Using the spin of an open shell in a 2-RDM bound: the out-of-plane π and unpaired electrons of triplet dinitrogen trioxide

Triplet dinitrogen trioxide (N₂O₃, SMILES O=N[N+](=O)[O-], with its heavy atoms numbered from the left). It lies in the xy plane. Bond lengths in Å: O1–N2, N3–O4 1.19; N3–O5 1.20. We keep 8 electrons in 6 localized ROHF/6-31G* orbitals of the triplet, and freeze the other 30. Filled in the mean field: 1 = πz(O1–N2), 2 = πz(N3–O4), 3 = πz(N3–O5). Half filled: 4 = π*(O1–N2), 5 = πz*(O1–N2). Empty: 6 = πz*(O4–N3–O5).

H = Σ h_pq E_pq + ½ Σ (pq|rs)(E_pq E_rs − δ_qr E_ps), where E_pq = a_p†a_q + b_p†b_q, and a and b annihilate up and down electrons. Our bounds are for this finite model, defined by these rounded integrals, with h_pq = h_qp, (pq|rs) = (qp|rs) = (rs|pq) and all others zero. Repulsion integrals under 8 were replaced by their mean field. All energies are in millihartree.
h11 = −3129, h22 = −2787, h33 = −2844, h44 = −2988, h55 = −2793, h66 = −2573, h12 = −27, h13 = −46, h15 = 19, h16 = −1, h23 = −206, h25 = 65, h26 = 169, h35 = 49, h36 = 124, h56 = 28
(11|11) = 623, (11|22) = 198, (11|33) = 220, (11|44) = 528, (11|55) = 521, (11|66) = 242, (22|22) = 622, (22|33) = 336, (22|44) = 226, (22|55) = 251, (22|66) = 484, (33|33) = 622, (33|44) = 245, (33|55) = 254, (33|66) = 481, (44|44) = 552, (44|55) = 474, (44|66) = 272, (55|55) = 541, (55|66) = 293, (66|66) = 530
(14|14) = 21, (15|15) = 157, (16|16) = 10, (23|23) = 30, (25|25) = 15, (26|26) = 130, (35|35) = 12, (36|36) = 130, (45|45) = 22, (56|56) = 34
(11|15) = 90, (11|23) = 15, (11|25) = −28, (11|26) = −22, (11|35) = −22, (11|36) = −9, (11|56) = −74, (22|13) = 8, (22|15) = −41, (22|16) = −8, (22|25) = 51, (22|26) = 84, (22|35) = −15, (22|36) = −99, (22|56) = 54, (33|15) = −27, (33|16) = −10, (33|25) = −13, (33|26) = −97, (33|35) = 46, (33|36) = 89, (33|56) = 50, (44|15) = 59, (44|23) = 18, (44|25) = −24, (44|26) = −29, (44|35) = −18, (44|36) = −17, (44|56) = −57, (55|15) = −33, (55|16) = 26, (55|23) = 19, (55|25) = −28, (55|26) = −22, (55|35) = −24, (55|36) = −20, (55|56) = −75, (66|15) = −46, (66|23) = 29, (66|25) = 8, (66|26) = −49, (66|36) = −49, (66|56) = 44
(12|15) = −11, (12|26) = −8, (13|15) = −11, (13|36) = −8, (15|16) = −32, (15|36) = 12, (15|56) = 9, (16|56) = −11, (23|25) = −10, (23|26) = −45, (23|35) = −8, (23|36) = −42, (25|26) = 35, (25|36) = −9, (25|56) = 11, (26|35) = −9, (35|36) = 33, (35|56) = 9

How cheaply can we narrow the window on the energy E of the lowest triplet, and how much comes from its spin alone? The variational 2-RDM (two-electron reduced density matrix) lower bound, or bootstrap, is a semidefinite program. Its unknowns are the one- and two-body moments (expectation values), and it minimizes ⟨H⟩ under conditions that the true state meets. The moments that it finds, the minimizer, need not be those of any state. They can be taken real, and averaged over spin rotations and the changes of orbitals' signs that leave H unchanged. For an open shell, averaging over rotations makes the program smaller but the bound weaker. We start with the sum rules ⟨N⟩ = 8, ⟨E_pq N⟩ = 8⟨E_pq⟩ and ⟨S²⟩ = 2, and with ⟨O†O⟩ ≥ 0 for every O that removes two electrons (the P condition), adds two (Q) or moves one (G). Our plan from the start is to take the state with Sz = S in place of the average over rotations. In the first step we compare that with some cheap conditions, and then we set a target for the gap. At each later step we try further conditions, going on to larger ones, up to a limit, if none gains much. We shortlist them by their results, and from that list keep the cheapest that meets the target, or else the cheapest that gains at least two thirds as much as the best.

For orbital 1, say, α1 = a1†a1, β1 = b1†b1, α1′ = 1 − α1, n1 = E11, m1 = 2 − n1, q1 = n1 − 1, S1 is its spin, and s1 and d1 project on single and double occupation. A configuration lists the number of electrons in each orbital. The upper bound comes from a trial state, here the lowest triplet eigenvector, at −14221.598. Its main configurations, with their weights rounded down, are 222110 95.1%, 220112 1.7%, 202112 1.6%, 211112 0.23%, 212111 0.22%, 202121 0.21%. Numbers are computed in floating point unless they are called proved. Proved bounds are rounded outwards. Unproved energies and gains can be off by 1 in their last digit, as we round them so that they add up. Working uses the printed numbers, an expectation value given without working uses the unrounded moments, and a 0 may be a small number rounded.

Step 1. P, Q and G give −14230.943, which leaves a gap of 9.345. We show a few of the moments, rounded, in units of 10⁻⁴. We mostly pick ones that differ a lot from the trial state's, or that a test below depends on.
moment | meaning | trial state | minimizer
d6 | πz*(O4–N3–O5) doubly occupied | 364 | 521
q4 | excess electrons in π*(O1–N2) | 0 | 1165
s4 | π*(O1–N2) singly occupied | 10000 | 8825
S2·S4 | spin correlation of πz(N3–O4) and π*(O1–N2) | 7 | 142
S3·S5 | spin correlation of πz(N3–O5) and πz*(O1–N2) | 4 | 145
S4·S6 | spin correlation of π*(O1–N2) and πz*(O4–N3–O5) | 13 | 266
E51 | an electron from πz(O1–N2) to πz*(O1–N2) | 119 | −217
Against the trial state, the minimizer changes the terms of H that move no electrons by +26.21. Among the others, it saves most on moving an electron from πz(O1–N2) to πz*(O1–N2) (−8.58), then a pair from πz(O1–N2) to πz*(O1–N2) (−8.10), then a pair from πz(N3–O5) to πz*(O4–N3–O5) (−5.57).

In this step we search separately for inequalities that involve the total spin, and reserve up to two numbered tests for them, even if other kinds of test promise more. To find the other numbered tests, we scan thousands of simple inequalities at the minimizer, and pick a few that it breaks, favouring short ones with a large estimated gain.

(1) While π*(O1–N2) holds one electron, the other orbitals have spin ½ or 3/2, to make 1 in all. Then S4·S = ½(S² + S4² − (S − S4)²) is 1 or −½. So S4·S ≤ s4.
⟨S4·S⟩ = ⟨¾ s4 + S1·S4 + S2·S4 + S3·S4 + S4·S5 + S4·S6⟩ = ¾(8825) + 1 + 142 + 135 + 2199 + 266 ≈ 9362
⟨s4 − S4·S⟩ = 8825 − 9362 = −537, which is impossible. The trial state gives 0.1.

(2) Let T = S2 + S3, the spin of πz(N3–O4) and πz(N3–O5), and R = S − T. They must couple to spin 1, so T·S = ½(S² + T² − R²) is 0 if T² = 0, and otherwise has these ranges: T² = ¾, −½ to 1; T² = 2, −1 to 2. So 4 T² − 3 T·S ≥ 0.
⟨T²⟩ = ⟨¾ s2 + ¾ s3 + 2 S2·S3⟩ = ¾(108) + ¾(109) + 2(−41) ≈ 81
⟨T·R⟩ = ⟨S1·S2 + S2·S4 + S2·S5 + S2·S6 + S1·S3 + S3·S4 + S3·S5 + S3·S6⟩ = 8 + 142 + 134 + (−1) + (−2) + 135 + 145 + (−14) = 547
With T·S = T² + T·R, ⟨4 T² − 3 T·S⟩ = ⟨T² − 3 T·R⟩ = 81 − 3(547) = −1560, which is impossible. The trial state gives 42.

(3) The spin of π*(O1–N2) can couple to πz*(O4–N3–O5) only while that holds one electron, and S4·S6 is −¾ in a singlet and ¼ in a triplet. So S4·S6 ≤ ¼ s6.
⟨¼ s6 − S4·S6⟩ = ¼(173) − 266 ≈ −223, which is impossible. The trial state gives 13.9.

Erdahl's T2 condition is ⟨O†O + OO†⟩ ≥ 0 for any sum O of products of a creator followed by two annihilators. The three-body terms cancel. T2′ extends T2 by letting each of its two squares add its own single annihilators, on any of the same orbitals, to O. Three sets in braces give the orbitals for each of O's three factors. Doublet or quartet limits O to that spin. We can ask that a few orbitals have a positive reduced density matrix, with only the electron numbers and spins that the other orbitals can complete. Its higher moments are new unknowns, shared with any other condition on those orbitals.
A condition's cost is its number of Lagrange multipliers: one for an equation or inequality, and r(r + 1)/2 for each spin block with r rows, which makes 2034 for P, Q and G. Its least eigenvalue is that of its matrix at the current minimizer, in the moments' units, with a row for each distinct product of operators. Its gain is the rise in the bound when we add it and solve again. A density matrix has a row for each allowed state. Higher moments are chosen to make the least eigenvalue as large as possible, even where kept conditions share them.
Instead of averaging over rotations, we can take the member |ψ⟩ of the multiplet with Sz = S. Its up and down moments are then separate unknowns, the sum rules say that N↑ − 5, N↓ − 3 and S₊ = Σ a_p†b_p annihilate it, and each block has one change in Sz instead of one spin.
condition | cost | least eigenvalue | gain
(3) alone | 1 | – | 1.446
(2) alone | 1 | – | 3.398
(1) for every choice of orbitals | 6 | – | 5.109
density matrix of {4,6} | 14 | −111 | 1.446
(2) for every choice of orbitals | 15 | – | 4.926
density matrices of {2,3,4}, {2,3,5}, {2,4,5} and {4,5,6} | 308 | −67 | 5.303
T2′ on {2,3}†{2,3}{4,5} | 336 | −294 | 3.076
quartet T2 on {1,2,3,6}†{1,3,5,6}{2,3,5,6} | 820 | −13 | 0.061
P, Q and G for Sz = S | 5772 | – | 9.023
Taking Sz = S gains most in this table, but we put a low cap on the others' cost. Adding all of T1 instead, as defined below, would gain 4.551 at a cost of 2695. As planned, we take Sz = S from now on, and the gap falls to 0.322. We set a target of 0.05.

Step 2.
moment | meaning | trial state | minimizer
s4 | π*(O1–N2) singly occupied | 10000 | 9980
m1q4 | holes in πz(O1–N2) times excess electrons in π*(O1–N2) | 0 | 29
α4 − β4 | spin density of π*(O1–N2) | 10000 | 9980
α5 − β5 | spin density of πz*(O1–N2) | 9902 | 9891
E51E61 | electrons from πz(O1–N2) to πz*(O1–N2) and from πz(O1–N2) to πz*(O4–N3–O5) | 287 | 355

(4) X = β4 + β5 − β1′ takes integer values, so X(X − 1) ≥ 0.
⟨½X(X − 1)⟩ = ⟨β1′ − β1′β4 − β1′β5 + β4β5⟩ = 25 − 18 − 22 + 11 = −4, which is impossible. The trial state gives 1.6.

(5) This tests the amplitude for moving two electrons from πz(O1–N2) to πz*(O1–N2) and πz*(O4–N3–O5) with the T2 operators u = a6†b1b4, v = a6†b4b6 and w = a1†b4b5, writing (u,v) for ⟨u†v + vu†⟩.
(u,u) = ⟨β1β4α6′ + β1′β4′α6⟩ = ⟨β4 − β1′β4 + β1′α6 − β4α6⟩ = 20 − 18 + 22 − 19 = 5
(v,v) = ⟨β4α6′β6 + β4′α6β6′⟩ = ⟨α6 − β4α6 + β4β6 − α6β6⟩ = 455 − 19 + 6 − 364 = 78
(w,w) = ⟨α1′β4β5 + α1β4′β5′⟩ = ⟨1 − α1′ − β4 − β5 + α1′β4 + α1′β5 + β4β5⟩ = 10000 − 17 − 20 − 94 + 11 + 13 + 11 = 9904
(u,v) = ⟨−b6†b1β4 + b6†b1α6⟩ = −2 + (−9) = −11
(u,w) = ⟨a6†b5†b1a1⟩ = 354
(v,w) = ⟨−a6†b5†b6a1⟩ = 0
For O = 20u + 2v − w, (O,O) = 400(5) + 4(78) + 9904 + 80(−11) − 40(354) − 4(0) = −2824, which is impossible. The trial state gives 4143.

T1 is like T2, but for products of three annihilators. Braces limit O to some orbitals. Spin-resolved P, Q and G count only the part of O|ψ⟩ whose spin equals its Sz = M ≥ 0. With O′ = [S₊, O] and O″ = [S₊, O′], its squared norm is ⟨O†O⟩ − ⟨O′†O′⟩/(2M + 2) + ⟨O″†O″⟩/(2(2M + 2)(2M + 3)).
To search for good orbitals for a type of condition, we estimate the gains of many choices, solve with up to three of the most promising, and list the best. Other candidates may just take the orbitals of a numbered test. In all we solve with 14 conditions, and list 11.
condition | cost | least eigenvalue | gain
(5) with any coefficients | 6 | −8.5 | 0.040
(4) for every choice of orbitals | 20 | – | 0.023
density matrix of {1,4,5} | 116 | – | 0.060
density matrix of {1,3,6} | 116 | – | 0.058
T2 on {1,2} | 116 | 2.3 | 0.000
T1 on {4}{1,6}{1,5,6} | 144 | −12 | 0.071
T2 on {1,6}†{4}{1,5,6} | 384 | −11 | 0.066
T2′ on {1}†{3,6}{1,3,5,6} | 680 | −3.4 | 0.004
spin-resolved P | 906 | 0 | 0.000
spin-resolved Q | 906 | −0.22 | 0.001
spin-resolved G | 3960 | −1.3 | 0.022
We keep the density matrix of {1,4,5}, and the gap falls to 0.262.

Step 3.
moment | meaning | trial state | minimizer
s4 | π*(O1–N2) singly occupied | 10000 | 9979
m1q4 | holes in πz(O1–N2) times excess electrons in π*(O1–N2) | 0 | 27
α4 − β4 | spin density of π*(O1–N2) | 10000 | 9979
α5 − β5 | spin density of πz*(O1–N2) | 9902 | 9890
E51E61 | electrons from πz(O1–N2) to πz*(O1–N2) and from πz(O1–N2) to πz*(O4–N3–O5) | 287 | 347

(6) This tests the amplitude for moving two electrons from πz(O1–N2) to πz*(O1–N2) and πz*(O4–N3–O5) with the T2 operators u = a6†a1b4 and v = b1†b4b5.
(u,u) = ⟨α1β4α6′ + α1′β4′α6⟩ = ⟨β4 − α1′β4 + α1′α6 − β4α6⟩ = 21 − 11 + 16 − 20 = 6
(v,v) = ⟨β1′β4β5 + β1β4′β5′⟩ = ⟨1 − β1′ − β4 − β5 + β1′β4 + β1′β5 + β4β5⟩ = 10000 − 24 − 21 − 93 + 16 + 21 + 13 = 9912
(u,v) = ⟨−a6†b5†b1a1⟩ = −346
For O = 20u + v, (O,O) = 400(6) + 9912 + 40(−346) = −1528, which is impossible. The trial state gives 2815. Mixing in 1528/4343 ≈ 35% of the trial state would repair it, so alone it can close at most that much of the gap.

We solve with 24 conditions, and list 12. From a long list like this one we also drop some at random, but never the best of all.
condition | cost | least eigenvalue | gain
(6) alone | 1 | – | 0.008
(6) with any coefficients | 3 | −6.2 | 0.025
T1 on {4}{1,6}{1,5,6} | 144 | −8.1 | 0.034
T2′ on {1,2} | 216 | 1.9 | 0.000
density matrices of {1,2,6}, {1,3,5} and {1,5,6} | 348 | – | 0.051
T1 on {1,4,5,6} | 620 | −8.1 | 0.035
T1 on {3}{1,2,3,6}{1,2,5,6} | 692 | −6.5 | 0.051
spin-resolved Q | 906 | −0.31 | 0.001
spin-resolved P | 906 | 0.46 | 0.000
T1 on {1,2,3,5,6} | 2660 | −15 | 0.230
T2′ on {1,3,5}†{1,3}{3,5,6} | 3432 | −6.9 | 0.043
spin-resolved G | 3960 | −2.2 | 0.017
We keep T1 on {1,2,3,5,6}, and the gap falls to 0.032.

That meets the target. All three spin-resolved conditions, in place of our additions, would leave 0.299. Leaving out each addition in turn would lose 0.026 and 0.230. For comparison, P, Q and G for Sz = S would leave 0.022 with all of T1 at a cost of 8610, or 0.000 with all of T2′ at a cost of 109632.

For the conditions that we kept, the Lagrange multipliers write H as a constant plus terms with nonnegative expectation values (a sum-of-squares certificate, too long to print). Rounding them and the trial state, checking in exact arithmetic and rounding the result outwards proves −14221.630 ≤ E ≤ −14221.597.
Evaluating the certificate in the trial state shows where the remaining gap is, rounded so as to add up: 0.001 in Q, 0.017 in G, 0.004 in the density matrix of {1,4,5} and 0.010 in T1 on {1,2,3,5,6}. The other condition has under 0.001.